Testing whether energies add for a particle on the 4-sphere

A particle on the unit 4-sphere has H = −∇² + V with V = −4 cos θ + 6 cos²θ (ħ²/2m = 1), where θ is the angle from a pole. E₀ is its lowest energy. The ground state has no node, so work among functions of θ alone. Here ∇²ψ = ψ″ + 3ψ′ cot θ, with weight sin³θ. With c = cos θ ∈ [−1, 1], V = 6c² − 4c. Let e₁ and e₂ be the corresponding energies with V replaced by V₁ = −4c and by V₂ = 6c². Prove or refute the claim E₀ ≥ e₁ + e₂.

Bounds are rounded outwards (lower ones down, upper ones up). Percentages and bounds on e₁ + e₂ come from the rounded numbers as printed.

Adding the two Hamiltonians counts the kinetic energy twice, so the claim is not automatic. For real W(θ), integrating ‖ψ′ + Wψ‖² by parts gives H = A†A + U, with A = d/dθ + W and U = V + div W − W², where div W = W′ + 3W cot θ. As A†A ≥ 0, H ≥ inf U, and a number lies under U if the difference can be written with no negative term.

For V₁. Take ψ = 1 + 3c/4, so that ψ′ = −(3/4) sin θ. Averaging over the normalized measure, ⟨cⁿ⁺²⟩/⟨cⁿ⟩ = (n + 1)/(n + 5) and odd moments vanish, so ⟨c²⟩ = 1/5. Then
  norm = ⟨9c²/16 + 3c/2 + 1⟩ = 9/80 + 1 = 89/80
  kinetic = ⟨−9c²/16 + 9/16⟩ = −9/80 + 9/16 = 9/20
  potential = ⟨−9c³/4 − 6c² − 4c⟩ = −6/5
and e₁ ≤ (9/20 − 6/5)/(89/80) = −60/89 < −0.67.

For V₂. Take ψ = 1 − c²/2, so that ψ′ = c sin θ. Averaging over the normalized measure, ⟨cⁿ⁺²⟩/⟨cⁿ⟩ = (n + 1)/(n + 5) and odd moments vanish, so ⟨c²⟩ = 1/5, ⟨c⁴⟩ = 3/35 and ⟨c⁶⟩ = 1/21. Then
  norm = ⟨c⁴/4 − c² + 1⟩ = 3/140 − 1/5 + 1 = 23/28
  kinetic = ⟨−c⁴ + c²⟩ = −3/35 + 1/5 = 4/35
  potential = ⟨3c⁶/2 − 6c⁴ + 6c²⟩ = 1/14 − 18/35 + 6/5 = 53/70
and e₂ ≤ (4/35 + 53/70)/(23/28) = 122/115 < 1.07.

For V. With W = (bc + a) sin θ, U = b²c⁴ + 2abc³ + (a² − b² + 5b + 6)c² + (−2ab + 4a − 4)c − a² − b, and inf U is largest near a = 0.673 and b = −1.01. For W = (2/3 − c) sin θ,
  div W = −5c² + 8c/3 + 1 and W² = −c⁴ + 4c³/3 + 5c²/9 − 4c/3 + 4/9
  U = c⁴ − 4c³/3 + 4c²/9 + 5/9
  U − 5/9 = c⁴ − 4c³/3 + 4c²/9 = c²(c − 2/3)² ≥ 0
so E₀ ≥ 5/9 > 0.55.

So e₁ + e₂ ≤ 0.40 < 0.55 ≤ E₀, and the claim is true here. Numerically (uncertified) e₁ ≈ −0.730, e₂ ≈ 1.059 and E₀ ≈ 0.607, so the sum is off by 22% of the zero-point energy (1.27).